Choosing operators to bound an observable: 6 electrons in 5 orbitals of dihydroxycarbene with its C–O3–H5 angle at 145°

Dihydroxycarbene (CH₂O₂, SMILES O[C]O, with its heavy atoms numbered from the left), with its C–O3–H5 angle set to 145°. Bond lengths in Å: O3–H5 0.99. We keep 6 electrons in 5 atom-centred combinations of RHF/def2-SVP orbitals, and freeze the other 18. They are 1 = sp(O3→H5), 2 = s(H5), 3 = sp(O3), 4 = p(O3), 5 = p(C).

Let a_p and b_p remove an up and a down electron from orbital p, and E_pq = a_p†a_q + b_p†b_q. Then H = Σ h_pq E_pq + ½ Σ (pq|rs) (E_pq E_rs − δ_qr E_ps) is defined by these rounded integrals, with h_pq = h_qp and (pq|rs) = (qp|rs) = (rs|pq). Any others are set to zero. That can drop small repulsion integrals, apart from their mean field, which we add to h. With that and the rounding, this H is only a model of the active space. Energies are in millihartree.
h11 = −4463, h22 = −2602, h33 = −3982, h44 = −3900, h55 = −1759, h12 = −403, h13 = −217, h23 = −117, h45 = −117
(11|11) = 1078, (11|22) = 548, (11|33) = 746, (11|44) = 791, (11|55) = 319, (22|22) = 742, (22|33) = 412, (22|44) = 427, (22|55) = 229, (33|33) = 847, (33|44) = 711, (33|55) = 329, (44|44) = 793, (44|55) = 348, (55|55) = 607
(12|12) = 19, (13|13) = 67, (14|14) = 86, (23|23) = 10, (24|24) = 8, (34|34) = 61, (35|35) = 2, (45|45) = 5
(11|12) = −5, (11|13) = 30, (11|23) = −3, (11|45) = −15, (22|12) = 30, (22|13) = 19, (22|23) = −24, (22|45) = −2, (33|12) = −23, (33|13) = 47, (33|23) = 26, (33|45) = −8, (44|12) = −15, (44|13) = 18, (44|23) = 13, (44|45) = −6, (55|12) = −4, (55|13) = −20, (55|23) = 6, (55|45) = −5
(12|23) = −4, (13|45) = −5, (14|15) = −6, (14|24) = 8, (14|34) = 31, (14|35) = −4, (15|34) = −4, (24|34) = 7, (34|35) = −3

E₀ is the lowest energy of this finite-basis H for 6 electrons with total spin 0. ⟨H⟩ is linear in the moments γ_pq = ⟨E_pq⟩ and Γ(pq|rs) = ⟨E_pq E_rs⟩ − δ_qr γ_ps, the spin-free one- and two-electron reduced density matrices (RDMs). As H is real, we can take the state to be real, with γ_pq = γ_qp and Γ(pq|rs) = Γ(rs|pq) = Γ(qp|sr). Minimizing ⟨H⟩ over all values of the moments that meet a chosen set of necessary conditions is a semidefinite program, and gives a lower bound (the variational 2-RDM method, or bootstrap).

Our operators are the excitations E_pq, the triplet excitations M_pq = √6 b_p†a_q, the singlet pairs S_pq = b_q a_p + b_p a_q, the triplet pairs T_pq = √6 a_q a_p, the hole pairs S† and T†, and c_p = √2 a_p and c†. The square roots only clear fractions. Averaging a state over all directions of its spin leaves γ and Γ unchanged, so we always do so, for trial states too. Then γ and Γ determine the averages of our operators' products. Normal ordering gives
⟨E_pq†E_rs⟩ = δ_pr γ_qs + Γ(qp|rs)
⟨M_pq†M_rs⟩ = 3δ_pr γ_qs − Γ(qp|rs) − 2Γ(qs|rp)
⟨S_pq†S_rs⟩ = Γ(pr|qs) + Γ(ps|qr)
⟨T_pq†T_rs⟩ = Γ(pr|qs) − Γ(ps|qr)
For holes, add 2δ_pq w_rs + 2δ_rs w_pq − δ_ps w_rq − δ_rq w_ps to each Γ(pq|rs), where w = δ − γ.

The N-representability conditions that we impose are:
- Sum rules, two for the number of electrons and one for the total spin: Σ γ_pp = 6, Σ_r Γ(pq|rr) = 5γ_pq and Σ_r Γ(pr|rq) = −γ_pq.
- Box bounds: 0 ≤ γ_pp ≤ 2, 0 ≤ Γ(pp|qq) ≤ 4, and any other γ is within ±1 and Γ within ±2.
- ⟨A†A⟩ ≥ 0 for each single operator A above.
- The square O†O has ⟨O†O⟩ ≥ 0 for every real combination O of the operators in a chosen basis, so that their moment matrix ⟨A†B⟩ is positive semidefinite. It has a block for each type of operator, and the constant 1 counts as type E. Complete blocks give the P (S, T), Q (S†, T†) and G (E, M) conditions.

This H is small enough to diagonalize, so we do that first. To make a trial state, we take the main kets of the exact lowest state, and optimize and round their amplitudes. This trial state, which we don't normalize, gives an upper bound. In its kets, pq creates the singlet pair a_p†b_q† + a_q†b_p†, and pp creates a_p†b_p†.
ψ = 500|11 33 44⟩ + 390|12 33 44⟩ + 216|11 33 45⟩ + 206|22 33 44⟩ + 148|12 33 45⟩ + 64|22 33 45⟩ + 49|11 33 55⟩ + 28|12 33 55⟩ − 12|11 22 44⟩ − 11|13 22 44⟩ + 11|22 33 55⟩ − 10|11 22 33⟩ + 8|14 25 33⟩ − 4|11 22 45⟩ − 3|11 44 55⟩ − 3|13 22 45⟩ − 3|33 44 55⟩ + 2|11 25 34⟩ − 2|12 44 55⟩
Its energy is U ≈ −14305.233, and its correlation energy, counted from the determinant of its most occupied natural orbitals, is 22. The orbitals hold 1.38, 0.63, 2.00, 1.75 and 0.25 electrons, each rounded separately. By the gap we mean U minus the lower bound, and by a gain or loss a rise or fall of the lower bound. We also solve with complete blocks beforehand, and use that bound and E₀ to judge our progress and decide when to stop.

We want to bound X = Γ(12|12) in the lowest state with this number and spin. It is twice the amplitude for moving a pair between orbitals 1 and 2, and is 0.334 in ψ. That lowest state has ⟨H⟩ ≤ U, so we add that to the conditions, and find the least and the greatest X that they allow. We start from the 52 operators that come nearest to annihilating ψ, add 12 by a greedy search for the energy's bound, and drop 17 that add little to it. That gives this basis:
Block E: all but the constant, E13, E14, E23, E24, E44, E51, E52 and E53
Block M: M12, M14, M15, M25, M31, M33, M34, M35, M41, M42, M45, M55
Block S†: all but S15†, S25† and S45†
Block T†: all but T14†, T15†, T24† and T25†

We first find the interval that complete blocks allow, so that we can stop if ours gets nearly as narrow. At each step we look for single operators or groups of up to three that would rule out the solution at either end, and shortlist them by cheap estimates that use ψ. We try each candidate by solving for both ends again, and keep the one that narrows the interval most per operator. Those that we show or work through are picked afterwards: the winner, the best for each end and for the energy, and a sample that favours the better ones. We give each with the lowest eigenvalue that its block would have at each end's solution, and with what it would gain for the energy's own lower bound. The ends are rounded outwards, and their rises and falls follow from the rounded ends. Choices are made before rounding, and ties or very near ties are broken arbitrarily. Gains, losses and computed bounds follow from the rounded gaps, so a very small gain or loss shows as zero. Moments, matrix entries, weights and other diagnostics are each rounded from unrounded values, so they can disagree in the last digits, or show as zero when small. Numbers are computed in floating point unless they are called proved. Proved bounds are also rounded outwards, and the proof rounds U up. By the minimizer we mean the optimal moments, taken near their analytic centre if they aren't unique.

Step 1. Now 0.224 ≤ X ≤ 0.402, and the gap is 7.82. We try 21 candidates, and show 8.
The solution with the least X has Γ(14|51) = −0.24 (−0.44 in ψ; coefficient −12 in ⟨H⟩, counting every term with this moment). For A = M45, B = M12 and C = M11,
⟨A†A⟩ = 3γ55 − 2Γ(44|55) − Γ(45|54) = 0.03
⟨A†B⟩ = −Γ(12|54) − 2Γ(14|52) = 0.00, ⟨B†B⟩ = 3γ22 − 2Γ(11|22) − Γ(12|21) = 0.18
⟨A†C⟩ = −Γ(11|45) − 2Γ(14|51) = −0.48, ⟨B†C⟩ = 3γ12 − 3Γ(11|12) = 0.57, ⟨C†C⟩ = 3γ11 − 3Γ(11|11) = 1.54
So O = A − 0.7B + 0.5C has ⟨O†O⟩ = −0.38, against 0.064 in ψ.
add | eigenvalue at the least X | at the greatest | rise of the least X | fall of the greatest | gain for the energy
E14 | −0.20 | −0.11 | 0.016 | 0.011 | 1.72
M11 | −0.24 | −0.17 | 0.023 | 0.009 | 2.02
M22 | −0.26 | −0.17 | 0.029 | 0.008 | 2.14
M51 | −0.64 | −0.85 | 0.007 | 0.002 | 0.62
M52 | −0.68 | −1.4 | 0.003 | 0.001 | 0.19
S25† | −0.30 | −0.27 | 0.010 | 0.005 | 0.94
T15, T24, T25 | −0.19 | −0.10 | 0.013 | 0.007 | 1.24
T14†, T15† | −0.15 | −0.073 | 0.011 | 0.006 | 1.18
We keep M22, which flips the spin in s(H5).

Step 2. Now 0.2530 ≤ X ≤ 0.3934, and the gap is 5.68. We try 25 candidates, and show 8.
The solution with the least X has γ11 = 1.4157 (1.38 in ψ), Γ(22|22) = 0.0646 (0.13 in ψ), γ22 = 0.5889, Γ(11|11) = 0.9129 and Γ(11|22) = 0.5160. For O = E11 + E22 − 2,
⟨O†O⟩ = [γ11 + Γ(11|11)] + [γ22 + Γ(22|22)] + 4 + 2Γ(11|22) − 4γ11 − 4γ22 = 2.3286 + 0.6535 + 4.0000 + 1.0320 − 5.6628 − 2.3556 = −0.0043, against 0.0018 in ψ.
add | at the least | at the greatest | rise | fall | energy
1 | −0.0044 | −0.0024 | 0.0143 | 0.0074 | 1.65
E23 | −0.0080 | −0.0047 | 0.0086 | 0.0053 | 0.98
E44 | −0.020 | −0.012 | 0.0143 | 0.0074 | 1.65
M51, M52 | −2.2 | −0.46 | 0.0023 | 0.0027 | 0.31
M52 | −1.5 | −0.24 | 0.0023 | 0.0019 | 0.30
S11, S22 | −0.010 | −0.0055 | 0.0030 | 0.0008 | 0.18
S45, S55 | −0.019 | −0.0042 | 0.0049 | 0.0003 | 0.29
S45† | −0.14 | −0.045 | 0.0034 | 0.0016 | 0.45
We keep the constant.

Step 3. Now 0.2673 ≤ X ≤ 0.3860, and the gap is 4.03. We try 22 candidates, and show 6.
The solution with the greatest X has Γ(14|53) = 0.040 (0.00 in ψ; coefficient −8 in ⟨H⟩), γ44 = 1.75, γ55 = 0.248, Γ(14|41) = −1.19, Γ(14|52) = −0.309, Γ(25|52) = −0.086, Γ(25|53) = −0.001 and Γ(35|53) = −0.246. For O = E25 − E35 + 0.6 E14,
⟨O†O⟩ = [γ55 + Γ(25|52)] + [γ55 + Γ(35|53)] + 0.36[γ44 + Γ(14|41)] − 2Γ(25|53) + 1.2Γ(14|52) − 1.2Γ(14|53) = 0.162 + 0.002 + 0.202 + 0.002 − 0.371 − 0.048 = −0.051, against 0.0042 in ψ.
add | at the least | at the greatest | rise | fall | energy
E14 | −0.0089 | −0.023 | 0.0009 | 0.0022 | 0.20
E23 | −0.0032 | −0.0023 | 0.0049 | 0.0030 | 0.51
M44 | −0.0064 | −0.0021 | 0.0029 | 0.0007 | 0.01
M54 | −0.21 | −0.21 | 0.0041 | 0.0043 | 0.59
S45, S55 | −0.0030 | −0.0029 | 0.0005 | 0.0006 | 0.10
T15†, T24† | −0.0052 | −0.033 | 0.0002 | 0.0014 | 0.09
We keep M54, which moves an electron from p(O3) to p(C) and flips its spin.

Step 4. Now 0.2714 ≤ X ≤ 0.3817, and the gap is 3.44. We try 23 candidates, and show 9.
The solution with the least X has γ22 = 0.600 (0.625 in ψ) and Γ(13|32) = −0.883 (−0.910 in ψ; coefficient 0 in ⟨H⟩). For A = E32, B = E31, C = E22 and D = E23,
⟨A†A⟩ = γ22 + Γ(23|32) = 0.0023
⟨A†B⟩ = γ12 + Γ(13|32) = 0.0005, ⟨B†B⟩ = γ11 + Γ(13|31) = 0.0059
⟨A†C⟩ = Γ(22|23) = 0.0324, ⟨B†C⟩ = Γ(13|22) = −0.023, ⟨C†C⟩ = γ22 + Γ(22|22) = 0.69
⟨A†D⟩ = Γ(23|23) = −0.036, ⟨B†D⟩ = Γ(13|23) = 0.027, ⟨C†D⟩ = γ23 + Γ(22|23) = 0.06, ⟨D†D⟩ = γ33 + Γ(23|32) = 1.40
So O = A − 0.4B − 0.06C + 0.04D has ⟨O†O⟩ = −0.0015, against 0.0016 in ψ.
add | at the least | at the greatest | rise | fall | energy
E13 | −0.0028 | −0.0019 | 0.0045 | 0.0028 | 0.48
E23 | −0.0033 | −0.0021 | 0.0053 | 0.0030 | 0.53
E53 | −0.0054 | −0.014 | 0.0001 | 0.0004 | 0.03
M11 | −0.0054 | −0.0022 | 0.0052 | 0.0007 | 0.14
M21 | −0.015 | −0.0073 | 0.0056 | 0.0002 | 0.14
M43 | −0.00018 | −0.0031 | 0.0001 | 0.0003 | 0.01
M51 | −0.068 | −0.23 | 0.0015 | 0.0005 | 0.07
S12, S22, S23 | −0.012 | −0.0017 | 0.0077 | 0.0003 | 0.36
S15† | −0.0021 | −0.0041 | 0.0006 | 0.0006 | 0.04
We keep E23, which moves an electron from sp(O3) to s(H5).

Step 5. Now 0.2767 ≤ X ≤ 0.3787, and the gap is 2.905. We try 23 candidates, and show 7.
The solution with the least X has Γ(12|12) = 0.28 (0.33 in ψ; coefficient 19 in ⟨H⟩) and γ22 = 0.602 (0.625 in ψ). For A = M12, B = M22 and C = M21,
⟨A†A⟩ = 3γ22 − 2Γ(11|22) − Γ(12|21) = 0.284
⟨A†B⟩ = −3Γ(12|22) = −0.6571, ⟨B†B⟩ = 3γ22 − 3Γ(22|22) = 1.529
⟨A†C⟩ = −3Γ(12|12) = −0.830, ⟨B†C⟩ = 3γ12 − 3Γ(12|22) = 2.005, ⟨C†C⟩ = 3γ11 − 2Γ(11|22) − Γ(12|21) = 2.67
So O = A + B − 0.41C has ⟨O†O⟩ = −0.016, against 0.0071 in ψ.
add | at the least | at the greatest | rise | fall | energy
E51 | −0.022 | −0.034 | 0.0010 | 0.0008 | 0.038
E52 | −0.045 | −0.074 | 0.0028 | 0.0031 | 0.256
M11 | −0.0059 | −0.0020 | 0.0067 | 0.0009 | 0.194
M21 | −0.016 | −0.0086 | 0.0093 | 0.0004 | 0.257
M24, M51, M52 | −0.38 | −0.84 | 0.0035 | 0.0027 | 0.244
M51, M52 | −0.34 | −0.80 | 0.0030 | 0.0015 | 0.202
S11, S12, S22 | −0.013 | 0.0006 | 0.0069 | 0.0000 | 0.131
We keep M21, which moves an electron from sp(O3→H5) to s(H5) and flips its spin.

Step 6. Now 0.2860 ≤ X ≤ 0.3783, and the gap is 2.648. We try 22 candidates, and show 9.
The solution with the least X has γ22 = 0.604 (0.625 in ψ) and Γ(44|55) = 0.248 (0.235 in ψ). For A = M32, B = M45, C = M55 and D = M22,
⟨A†A⟩ = 3γ22 − 2Γ(22|33) − Γ(23|32) = 0.0039
⟨A†B⟩ = −Γ(23|45) − 2Γ(25|43) = 0.0041, ⟨B†B⟩ = 3γ55 − 2Γ(44|55) − Γ(45|54) = 0.0314
⟨A†C⟩ = −Γ(23|55) − 2Γ(25|53) = 0.004, ⟨B†C⟩ = −3Γ(45|55) = −0.150, ⟨C†C⟩ = 3γ55 − 3Γ(55|55) = 0.75
⟨A†D⟩ = −3Γ(22|23) = −0.064, ⟨B†D⟩ = −Γ(22|45) − 2Γ(24|52) = 0.034, ⟨C†D⟩ = −Γ(22|55) − 2Γ(25|52) = 0.03, ⟨D†D⟩ = 3γ22 − 3Γ(22|22) = 1.52
So O = A − B − 0.2C + 0.1D has ⟨O†O⟩ = −0.010, against 0.0064 in ψ.
add | at the least | at the greatest | rise | fall | energy
E52 | −0.040 | −0.070 | 0.0018 | 0.0037 | 0.338
M11 | −0.0057 | −0.0036 | 0.0038 | 0.0016 | 0.275
M32 | −0.0068 | −0.0014 | 0.0009 | 0.0001 | 0.050
M51 | −0.10 | −0.23 | 0.0003 | 0.0005 | 0.044
M51, M52 | −0.25 | −0.74 | 0.0014 | 0.0014 | 0.140
M52 | −0.12 | −0.33 | 0.0013 | 0.0007 | 0.117
S45, S55 | −0.0034 | −0.00090 | 0.0015 | 0.0001 | 0.074
T15, T24, T25 | −0.0014 | −0.0088 | 0.0000 | 0.0012 | 0.069
T15†, T24† | −0.0080 | −0.010 | 0.0008 | 0.0021 | 0.151
We keep E52, which moves an electron from s(H5) to p(C).

Step 7. Now 0.2878 ≤ X ≤ 0.3746, and the gap is 2.310. We try 22 candidates, and show 7.
The solution with the least X has Γ(12|12) = 0.29 (0.33 in ψ; coefficient 19 in ⟨H⟩) and Γ(11|11) = 0.893 (0.880 in ψ). For A = M11, B = M12, C = M21 and D = M45,
⟨A†A⟩ = 3γ11 − 3Γ(11|11) = 1.5132
⟨A†B⟩ = 3γ12 − 3Γ(11|12) = 0.6595, ⟨B†B⟩ = 3γ22 − 2Γ(11|22) − Γ(12|21) = 0.2944
⟨A†C⟩ = −3Γ(11|12) = −2.0074, ⟨B†C⟩ = −3Γ(12|12) = −0.8636, ⟨C†C⟩ = 3γ11 − 2Γ(11|22) − Γ(12|21) = 2.671
⟨A†D⟩ = −Γ(11|45) − 2Γ(14|51) = −0.0256, ⟨B†D⟩ = −Γ(12|54) − 2Γ(14|52) = −0.0209, ⟨C†D⟩ = −Γ(12|45) − 2Γ(15|42) = 0.039, ⟨D†D⟩ = 3γ55 − 2Γ(44|55) − Γ(45|54) = 0.032
So O = A − 0.7B + 0.52C − 0.3D has ⟨O†O⟩ = −0.0053, against 0.0069 in ψ.
add | at the least | at the greatest | rise | fall | energy
E14, E51 | −0.015 | −0.018 | 0.0031 | 0.0015 | 0.196
E51 | −0.013 | −0.010 | 0.0025 | 0.0011 | 0.159
M11 | −0.0048 | −0.0030 | 0.0040 | 0.0013 | 0.247
M13 | −0.0029 | −0.0014 | 0.0030 | 0.0007 | 0.175
M44 | −0.0075 | −0.0046 | 0.0040 | 0.0013 | 0.247
M53 | −0.00010 | −0.00023 | 0.0000 | 0.0000 | 0.001
S44, S55 | −0.0024 | −0.0015 | 0.0008 | 0.0002 | 0.055
We keep M11, which flips the spin in sp(O3→H5).

Step 8. Now 0.2918 ≤ X ≤ 0.3733, and the gap is 2.063. We try 22 candidates, and show 8.
The solution with the least X has γ22 = 0.606 (0.625 in ψ) and Γ(11|33) = 2.79 (2.75 in ψ). For A = M12, B = M31, C = M22 and D = M23,
⟨A†A⟩ = 3γ22 − 2Γ(11|22) − Γ(12|21) = 0.2996
⟨A†B⟩ = −3Γ(12|13) = −0.01100, ⟨B†B⟩ = 3γ11 − 2Γ(11|33) − Γ(13|31) = 0.0034
⟨A†C⟩ = −3Γ(12|22) = −0.6707, ⟨B†C⟩ = −2Γ(12|23) − Γ(13|22) = 0.0224, ⟨C†C⟩ = 3γ22 − 3Γ(22|22) = 1.5197
⟨A†D⟩ = −3Γ(12|32) = −0.085, ⟨B†D⟩ = −3Γ(13|23) = −0.072, ⟨C†D⟩ = 3γ23 − 3Γ(22|23) = −0.028, ⟨D†D⟩ = 3γ33 − 2Γ(22|33) − Γ(23|32) = 4.18
So O = A + 0.9B + 0.43C + 0.04D has ⟨O†O⟩ = −0.0022, against 0.013 in ψ.
add | at the least | at the greatest | rise | fall | energy
M13 | −0.0032 | −0.0016 | 0.0033 | 0.0011 | 0.207
M23 | −0.0034 | −0.0016 | 0.0035 | 0.0011 | 0.210
M24 | −0.0017 | −0.0013 | 0.0002 | 0.0000 | 0.001
M51 | −0.038 | −0.020 | 0.0004 | 0.0001 | 0.024
M52 | −0.0064 | −0.00076 | 0.0005 | 0.0000 | 0.016
S44, S55 | −0.0015 | −0.0015 | 0.0004 | 0.0003 | 0.036
S15† | −0.0012 | −0.00069 | 0.0009 | 0.0004 | 0.061
T24† | −0.000040 | 0 | 0.0001 | 0.0000 | 0.000
We keep M23, which moves an electron from sp(O3) to s(H5) and flips its spin.

Step 9. Now 0.2953 ≤ X ≤ 0.3722, and the gap is 1.853. We try 21 candidates, and show 9.
The solution with the least X has γ11 = 1.396 (1.376 in ψ) and Γ(14|41) = −1.221 (−1.204 in ψ; coefficient 86 in ⟨H⟩). For A = S14†, B = S34† and C = S15†,
⟨A†A⟩ = 2 − γ11 − γ44 + Γ(11|44) + Γ(14|41) = 0.0491
⟨A†B⟩ = −γ13 + Γ(13|44) + Γ(14|43) = −0.0015, ⟨B†B⟩ = 2 − γ33 − γ44 + Γ(33|44) + Γ(34|43) = 0.0001
⟨A†C⟩ = −γ45 + Γ(11|45) + Γ(14|51) = −0.1658, ⟨B†C⟩ = Γ(13|54) + Γ(14|53) = 0.0022, ⟨C†C⟩ = 2 − γ11 − γ55 + Γ(11|55) + Γ(15|51) = 0.555
So O = A + 0.8B + 0.3C has ⟨O†O⟩ = −0.0017, against 0.0015 in ψ.
add | at the least | at the greatest | rise | fall | energy
M24 | −0.0021 | −0.00049 | 0.0002 | 0.0000 | 0.005
M51 | −0.031 | −0.021 | 0.0004 | 0.0001 | 0.030
M51, M52 | −0.040 | −0.043 | 0.0014 | 0.0003 | 0.082
M52 | −0.0094 | −0.00020 | 0.0006 | 0.0000 | 0.022
M53 | −0.00021 | −0.00018 | 0.0000 | 0.0000 | 0.003
S44, S55 | −0.0015 | −0.0016 | 0.0003 | 0.0004 | 0.042
S15† | −0.0011 | −0.00069 | 0.0009 | 0.0005 | 0.069
S25† | −0.0030 | −0.0026 | 0.0000 | 0.0001 | 0.006
S45† | −0.028 | −0.019 | 0.0011 | 0.0012 | 0.119
We keep S45†, which puts a singlet pair into p(O3) and p(C).

Step 10. Now 0.2964 ≤ X ≤ 0.3710, and the gap is 1.734. We try 22 candidates, and show 6.
The solution with the greatest X has Γ(14|53) = 0.010 (0.003 in ψ; coefficient −8 in ⟨H⟩) and Γ(24|53) = 0.004 (−0.006 in ψ; coefficient 0 in ⟨H⟩). For A = E35, B = E14 and C = E24,
⟨A†A⟩ = γ55 + Γ(35|53) = 0.001
⟨A†B⟩ = Γ(14|53) = 0.010, ⟨B†B⟩ = γ44 + Γ(14|41) = 0.564
⟨A†C⟩ = Γ(24|53) = 0.004, ⟨B†C⟩ = Γ(14|42) = −0.813, ⟨C†C⟩ = γ44 + Γ(24|42) = 1.189
So O = A − 0.6B − 0.4C has ⟨O†O⟩ = −0.011, against 0.0077 in ψ.
add | at the least | at the greatest | rise | fall | energy
E13 | −0.0019 | −0.0022 | 0.0013 | 0.0007 | 0.094
E14 | −0.013 | −0.0033 | 0.0015 | 0.0005 | 0.090
E14, E24 | −0.013 | −0.0086 | 0.0030 | 0.0030 | 0.249
M52 | −0.027 | −0.0042 | 0.0011 | 0.0001 | 0.051
S45, S55 | −0.0029 | −0.0025 | 0.0015 | 0.0012 | 0.128
S25† | −0.0055 | −0.0048 | 0.0003 | 0.0002 | 0.024
We keep E14 and E24.

Step 11. Now 0.2994 ≤ X ≤ 0.3680, and the gap is 1.485. We try 19 candidates, and show 7.
The solution with the least X has Γ(33|44) = 3.489 (3.507 in ψ) and Γ(34|43) = −1.745 (−1.753 in ψ; coefficient 61 in ⟨H⟩). For A = T34†, B = T35† and C = T25†,
⟨A†A⟩ = 6 − 3γ33 − 3γ44 + Γ(33|44) − Γ(34|43) = 0.00002
⟨A†B⟩ = −3γ45 + Γ(33|45) − Γ(34|53) = 0.00020, ⟨B†B⟩ = 6 − 3γ33 − 3γ55 + Γ(33|55) − Γ(35|53) = 0.0026
⟨A†C⟩ = Γ(23|54) − Γ(24|53) = 0.016, ⟨B†C⟩ = −3γ23 + Γ(23|55) − Γ(25|53) = −0.041, ⟨C†C⟩ = 6 − 3γ22 − 3γ55 + Γ(22|55) − Γ(25|52) = 3.62
So O = A − 0.2B − 0.006C has ⟨O†O⟩ = −0.00012, against 0.00047 in ψ.
add | at the least | at the greatest | rise | fall | energy
E13 | −0.0011 | −0.00082 | 0.0011 | 0.0003 | 0.059
E51 | −0.0019 | −0.0025 | 0.0011 | 0.0015 | 0.099
M32 | −0.00066 | −0.0014 | 0.0001 | 0.0003 | 0.010
M43 | −0.00019 | −0.00037 | 0.0000 | 0.0001 | 0.006
M51 | −0.000012 | −0.00020 | 0.0000 | 0.0000 | 0.000
S15† | −0.00074 | −0.00031 | 0.0005 | 0.0001 | 0.032
T25† | −0.00011 | −0.000001 | 0.0001 | 0.0000 | 0.001
We keep E51, which moves an electron from sp(O3→H5) to p(C).

Step 12. Now 0.3005 ≤ X ≤ 0.3665, and the gap is 1.386. We try 20 candidates, and show 6.
The solution with the greatest X has Γ(25|25) = −0.014 (−0.003 in ψ; coefficient 0 in ⟨H⟩), Γ(55|55) = 0.0083 (0.0105 in ψ), Γ(22|22) = 0.16, Γ(24|25) = −0.010, Γ(44|55) = 0.23, Γ(45|54) = 0.23 and Γ(45|55) = 0.0481. For O = S55 − 0.2 S45 + 0.1 S22,
⟨O†O⟩ = 2Γ(55|55) + 0.04[Γ(44|55) + Γ(45|54)] + 0.02Γ(22|22) − 0.8Γ(45|55) + 0.4Γ(25|25) − 0.08Γ(24|25) = 0.0166 + 0.0184 + 0.0032 − 0.0385 − 0.0056 + 0.0008 = −0.0051, against 0.0023 in ψ.
add | at the least | at the greatest | rise | fall | energy
M51 | −0.000014 | −0.000050 | 0.0000 | 0.0000 | 0.000
M53 | −0.00016 | −0.00042 | 0.0000 | 0.0001 | 0.002
S12, S22, S55 | −0.023 | −0.013 | 0.0029 | 0.0027 | 0.240
S22, S45, S55 | −0.010 | −0.0048 | 0.0041 | 0.0025 | 0.280
S15†, S25† | −0.0020 | −0.0012 | 0.0011 | 0.0005 | 0.060
T14† | −0.000040 | −0.000004 | 0.0000 | 0.0000 | 0.000
We keep S22, S45 and S55.

Step 13. Now 0.3046 ≤ X ≤ 0.3640, and the gap is 1.106. We try 21 candidates, and show 8.
The solution with the greatest X has Γ(12|22) = 0.2740 (0.252 in ψ; coefficient 60 in ⟨H⟩), Γ(11|22) = 0.488, Γ(12|21) = 0.486, Γ(15|25) = 0.0042, Γ(22|22) = 0.1545, Γ(25|25) = −0.0056 and Γ(55|55) = 0.010. For O = S22 − 0.6 S12 + 0.6 S55,
⟨O†O⟩ = 2Γ(22|22) + 0.36[Γ(11|22) + Γ(12|21)] + 0.72Γ(55|55) − 2.4Γ(12|22) + 2.4Γ(25|25) − 1.44Γ(15|25) = 0.3090 + 0.3506 + 0.0072 − 0.6576 − 0.0134 − 0.0060 = −0.0102, against 0.017 in ψ.
add | at the least | at the greatest | rise | fall | energy
E13 | −0.0013 | −0.0012 | 0.0014 | 0.0010 | 0.091
M24 | −0.0035 | −0.0019 | 0.0002 | 0.0001 | 0.013
M24, M51, M52 | −0.0054 | −0.0032 | 0.0007 | 0.0004 | 0.041
M32 | −0.0017 | −0.0026 | 0.0006 | 0.0011 | 0.062
M51, M52 | −0.0036 | −0.0023 | 0.0006 | 0.0004 | 0.034
M53 | −0.00065 | −0.00078 | 0.0000 | 0.0001 | 0.006
S12 | −0.0078 | −0.0091 | 0.0013 | 0.0021 | 0.123
S15†, S25† | −0.0027 | −0.0015 | 0.0008 | 0.0004 | 0.040
We keep S12, which takes a singlet pair from sp(O3→H5) and s(H5).

Step 14. Now 0.3059 ≤ X ≤ 0.3619, and the gap is 0.983. We try 20 candidates, and show 8.
The solution with the least X has γ11 = 1.390 (1.376 in ψ). For A = T34†, B = T14† and C = T15†,
⟨A†A⟩ = 6 − 3γ33 − 3γ44 + Γ(33|44) − Γ(34|43) = 0
⟨A†B⟩ = −3γ13 + Γ(13|44) − Γ(14|43) = −0.0005, ⟨B†B⟩ = 6 − 3γ11 − 3γ44 + Γ(11|44) − Γ(14|41) = 0.206
⟨A†C⟩ = Γ(13|54) − Γ(14|53) = −0.0062, ⟨B†C⟩ = −3γ45 + Γ(11|45) − Γ(14|51) = −0.568, ⟨C†C⟩ = 6 − 3γ11 − 3γ55 + Γ(11|55) − Γ(15|51) = 1.62
So O = A + 0.3B + 0.1C has ⟨O†O⟩ = −0.00088, against 0.00069 in ψ.
add | at the least | at the greatest | rise | fall | energy
E13 | −0.0010 | −0.00078 | 0.0016 | 0.0012 | 0.102
E53 | −0.00021 | −0.00016 | 0.0001 | 0.0001 | 0.004
M13 | −0.0021 | −0.0013 | 0.0009 | 0.0006 | 0.056
M53 | −0.00062 | −0.00072 | 0.0000 | 0.0001 | 0.002
S11 | −0.0053 | −0.0025 | 0.0006 | 0.0008 | 0.045
S11, S33 | −0.0063 | −0.0040 | 0.0020 | 0.0031 | 0.174
S15†, S25† | −0.0025 | −0.0012 | 0.0007 | 0.0003 | 0.032
T14†, T15† | −0.00089 | −0.00024 | 0.0001 | 0.0000 | 0.006
We keep E13, which moves an electron from sp(O3) to sp(O3→H5).

Step 15. Now 0.3075 ≤ X ≤ 0.3607, and the gap is 0.881. We try 18 candidates, and show 7.
The solution with the greatest X has Γ(15|25) = 0.003 (−0.002 in ψ; coefficient 0 in ⟨H⟩). For A = S55, B = S12, C = S11 and D = S45,
⟨A†A⟩ = 2Γ(55|55) = 0.0199
⟨A†B⟩ = 2Γ(15|25) = 0.0059, ⟨B†B⟩ = Γ(11|22) + Γ(12|21) = 0.976
⟨A†C⟩ = 2Γ(15|15) = −0.0043, ⟨B†C⟩ = 2Γ(11|12) = 1.3006, ⟨C†C⟩ = 2Γ(11|11) = 1.745
⟨A†D⟩ = 2Γ(45|55) = 0.0963, ⟨B†D⟩ = Γ(14|25) + Γ(15|24) = 0.012, ⟨C†D⟩ = 2Γ(14|15) = −0.007, ⟨D†D⟩ = Γ(44|55) + Γ(45|54) = 0.467
So O = A − 0.53B + 0.4C − 0.2D has ⟨O†O⟩ = −0.0041, against 0.0027 in ψ.
add | at the least | at the greatest | rise | fall | energy
M24 | −0.00063 | 0 | 0.0000 | 0.0000 | 0.000
M32 | −0.0021 | −0.0022 | 0.0008 | 0.0011 | 0.066
M53 | 0 | −0.00020 | 0.0000 | 0.0000 | 0.000
S11 | −0.0048 | −0.0030 | 0.0006 | 0.0007 | 0.039
S33 | −0.00076 | −0.0017 | 0.0005 | 0.0011 | 0.041
S44 | −0.000047 | −0.00019 | 0.0000 | 0.0001 | 0.001
S15†, S25† | −0.0018 | −0.0012 | 0.0007 | 0.0005 | 0.037
We keep M32, which moves an electron from s(H5) to sp(O3) and flips its spin.

Step 16. Now 0.3083 ≤ X ≤ 0.3596, and the gap is 0.815. We try 20 candidates, and show 7.
add | at the least | at the greatest | rise | fall | energy
E53 | −0.00013 | −0.00014 | 0.0001 | 0.0002 | 0.008
M13 | −0.00066 | −0.00069 | 0.0002 | 0.0003 | 0.012
M51, M52, M53 | −0.0013 | −0.0016 | 0.0001 | 0.0003 | 0.007
M52 | 0 | −0.000002 | 0.0000 | 0.0000 | 0.000
M53 | 0 | −0.00073 | 0.0000 | 0.0001 | 0.000
S33 | −0.00091 | −0.0016 | 0.0009 | 0.0012 | 0.058
S15†, S25† | −0.0015 | −0.0011 | 0.0007 | 0.0004 | 0.025
We keep S33, which takes a singlet pair from sp(O3).

Step 17. Now 0.3092 ≤ X ≤ 0.3584, and the gap is 0.757. We try 19 candidates, and show 9.
add | at the least | at the greatest | rise | fall | energy
E53 | −0.000068 | −0.000063 | 0.0000 | 0.0001 | 0.002
M13 | −0.00091 | −0.00077 | 0.0004 | 0.0004 | 0.029
M43 | −0.00017 | −0.00021 | 0.0000 | 0.0001 | 0.000
M43, M51, M52 | −0.0013 | −0.0010 | 0.0000 | 0.0002 | 0.006
M52 | 0 | −0.000022 | 0.0000 | 0.0000 | 0.000
S11 | −0.0049 | −0.0028 | 0.0007 | 0.0013 | 0.061
S44 | −0.00031 | −0.00038 | 0.0001 | 0.0002 | 0.006
S15†, S25† | −0.0014 | −0.00090 | 0.0006 | 0.0003 | 0.025
S25† | −0.00019 | −0.000084 | 0.0002 | 0.0001 | 0.007
We keep S11, which takes a singlet pair from sp(O3→H5).

Step 18. Now 0.3099 ≤ X ≤ 0.3571, and the gap is 0.696. We try 19 candidates, and show 7.
add | at the least | at the greatest | rise | fall | energy
E53 | −0.000028 | −0.000020 | 0.0000 | 0.0000 | 0.001
M24, M51, M52 | −0.0031 | −0.0019 | 0.0004 | 0.0003 | 0.023
M43 | −0.000028 | −0.00027 | 0.0000 | 0.0000 | 0.001
M51 | −0.00061 | −0.00025 | 0.0000 | 0.0000 | 0.003
S23 | −0.0016 | −0.0014 | 0.0017 | 0.0015 | 0.099
S25† | −0.00012 | −0.000034 | 0.0002 | 0.0000 | 0.004
T14†, T24†, T25† | −0.00063 | −0.00065 | 0.0004 | 0.0002 | 0.018
We keep S23, which takes a singlet pair from s(H5) and sp(O3).

Step 19. Now 0.3116 ≤ X ≤ 0.3556, and the gap is 0.597. We try 17 candidates, and show 7.
add | at the least | at the greatest | rise | fall | energy
M13 | −0.000091 | −0.00045 | 0.0000 | 0.0001 | 0.002
M53 | −0.00013 | −0.00032 | 0.0000 | 0.0001 | 0.001
S44 | −0.00016 | −0.00036 | 0.0001 | 0.0002 | 0.008
S15† | −0.00059 | −0.00040 | 0.0005 | 0.0003 | 0.022
S15†, S25† | −0.0017 | −0.0015 | 0.0013 | 0.0011 | 0.064
S25† | −0.00011 | −0.000044 | 0.0001 | 0.0001 | 0.003
T14†, T24†, T25† | −0.00042 | −0.00040 | 0.0002 | 0.0001 | 0.008
We keep S15† and S25†.

We have added 23 operators. We stop here, because little is left to gain in this way. A greedy search for the energy's bound, in which we allow larger groups, would have added the same ones.
basis | least X | greatest X | energy's gap
chosen for X | 0.312 | 0.355 | 0.533
complete | 0.313 | 0.354 | 0.505

For a proof, we bound H + fX from below with our basis, where 1/|f| is about the multiplier of the energy condition at each end. The certificates, rounded to rational numbers and verified in exact arithmetic, prove that in every state with this number and spin:
⟨H⟩ + 51X ≥ −14289.28, so ⟨H⟩ ≤ −14305.23 gives X ≥ 0.312.
⟨H⟩ − 52X ≥ −14323.67, so ⟨H⟩ ≤ −14305.23 gives X ≤ 0.355.
So we have proved 0.312 ≤ X ≤ 0.355 in the lowest state of this H with this number and spin. The exact state from our earlier diagonalization has X ≈ 0.335.